Sums of squares for a spin-½ chain with XIX, YY and Z terms

Each site n ∈ ℤ has a spin ½, with Pauli matrices Xₙ, Yₙ, Zₙ, and

H = Σₙ [XₙXₙ₊₂ + 0.5 (YₙYₙ₊₁ + Zₙ)].

Bound the ground-state energy per site, e, by writing H as a constant plus squares.

Bounds are rounded outwards (lower ones down, upper ones up), but values after ≈ are rounded to the nearest. Gaps come from the printed numbers, unless stated otherwise.

Term by term, e ≥ −2. Anticommuting terms do better: (X₁X₃ + 0.5Y₁Y₂ + 0.5Z₁)² = 1.5, so e ≥ −√1.5 ≥ −1.225.

A square A†A has a nonnegative mean, and a Pauli string's lies in [−1, 1]. Write ≃ for equality once summed over translates.
A = 9 + 3Z₃ + 2Y₂Y₃ + 2Y₃Y₄ + 4X₁X₃ + 4X₃X₅ has A†A = 130 + 54Z₃ + 36Y₂Y₃ + 36Y₃Y₄ + 72X₁X₃ + 8Y₂Y₄ + 72X₃X₅ + 32X₁X₅ ≃ 130 + 54Z₁ + 72Y₁Y₂ + 144X₁X₃ + 8Y₁Y₃ + 32X₁X₅.
B = 5X₁X₃ − 2iY₁X₃ + Z₁Z₃ − 4X₃X₅ has B†B = 46 + 20Z₁ − 10Y₁Y₃ − 40X₁X₅.
The summand of H is then ≃ (1/144) A†A + (1/180) B†B − 139/120 + (1/72) Z₁, so e ≥ −139/120 − 1/72 = −211/180 ≈ −1.1722.

A better choice:
C = 3 − 3iX₁Y₂ − 3iY₂X₃ + 5X₁X₃ − iX₁Y₃ − 2iY₁X₃ − 2X₃X₅ has C†C = 61 + 20Z₁ + 10Z₃ + 12Y₁Y₂ + 6Y₂Y₃ + 48X₁X₃ + 4Z₁Z₃ − 12X₃X₅ − 20X₁X₅ − 4X₁Z₃X₅ ≃ 61 + 30Z₁ + 18Y₁Y₂ + 36X₁X₃ + 4Z₁Z₃ − 20X₁X₅ − 4X₁Z₃X₅.
D = 12 + 3Z₃ + 3Y₂Y₃ + 3Y₃Y₄ + 4X₁X₃ − iX₁Y₃ − 2Z₁Z₃ + 7X₃X₅ has D†D = 241 − 12Z₁ + 80Z₃ + 72Y₂Y₃ + 72Y₃Y₄ + 90X₁X₃ + 16Y₁Y₃ − 48Z₁Z₃ + 18Y₂Y₄ + 168X₃X₅ + 56X₁X₅ + 14X₁Z₃X₅ ≃ 241 + 68Z₁ + 144Y₁Y₂ + 258X₁X₃ + 34Y₁Y₃ − 48Z₁Z₃ + 56X₁X₅ + 14X₁Z₃X₅.
E = 1 + 3X₁X₃ − iX₁Y₃ − 2iY₁X₃ − 3Y₁Y₃ + 3Z₁Z₃ − 2X₃X₅ has E†E = 37 + 18Z₁ + 18Z₃ + 24X₁X₃ − 24Y₁Y₃ + 28Z₁Z₃ − 4X₃X₅ − 12X₁X₅ − 4X₁Z₃X₅ ≃ 37 + 36Z₁ + 20X₁X₃ − 24Y₁Y₃ + 28Z₁Z₃ − 12X₁X₅ − 4X₁Z₃X₅.
The summand of H is then ≃ 0.0054 C†C + 0.0028 D†D + 0.004 E†E − 1.1522 + 0.0036 Z₁ − 0.0004 Y₁Y₂ + 0.0032 X₁X₃ + 0.0008 Y₁Y₃ + 0.0008 Z₁Z₃ − 0.0008 X₁X₅ − 0.0016 X₁Z₃X₅, so e ≥ −1.1634, after subtracting the sizes of the leftover strings.

Matrix-product states of bond dimension χ give e ≤ −1.096 (χ = 2) and −1.097 (χ = 4 to 32). From its unrounded means, the best has ⟨C†C⟩ = 2.0, ⟨D†D⟩ = 15 and ⟨E†E⟩ = 1.4. With their weights these contribute 0.011 + 0.042 + 0.006 = 0.059 to its excess of about 0.066 over −1.1634, and the leftover strings the rest. The best product state found has −1.0625, which puts the correlation energy at about 0.0345. Gaps to −1.097 below are fractions of that.

A semidefinite program finds the best squares built from all strings, of limited length, in a window of sites, with leftover terms of H bounded by their size:

most factors | most sites spanned | window | strings | e ≥ | gap | time
1 | 1 | 4 | 13 | −1.50001 | 12× | 0.01 s
1 | 1 | 12 | 37 | −1.50001 | 12× | 0.02 s
2 | 2 | 4 | 40 | −1.221 | 359% | 0.02 s
2 | 2 | 10 | 112 | −1.141 | 128% | 0.1 s
2 | 3 | 6 | 100 | −1.131 | 99% | 0.1 s
3 | 3 | 4 | 112 | −1.221 | 359% | 0.08 s
3 | 3 | 6 | 208 | −1.129 | 93% | 0.6 s
2 | 3 | 10 | 184 | −1.114 | 49% | 0.6 s
3 | 3 | 8 | 304 | −1.112 | 43% | 4 s
3 | 4 | 6 | 397 | −1.129 | 93% | 3 s

So −1.112 ≤ e ≤ −1.097. The lower bound comes from the row (3, 3, 8), by a separate certificate that is not printed. The row (2, 3, 10) falls from −1.114 to −1.119 when the squares may not use Xₙ anywhere, −1.118 without Yₙ, −1.115 without XₙZₙ₊₁, −1.115 without ZₙXₙ₊₁, −1.115 without XₙZₙ₊₂ and −1.115 without ZₙXₙ₊₂. Dropping the identity or XₙXₙ₊₂ alone widens its unrounded gap by under 2%. Other strings, which it uses no more than these, were not tested.

uncertified mean | best row's optimum | trial state
XₙXₙ₊₂ | −0.857 | −0.892
YₙYₙ₊₁ | −0.191 | −0.143
Zₙ | −0.319 | −0.269
YₙYₙ₊₂ | 0.206 | 0.083
ZₙZₙ₊₂ | 0.256 | 0.130
XₙXₙ₊₄ | 0.839 | 0.881
XₙZₙ₊₂Xₙ₊₄ | −0.202 | −0.205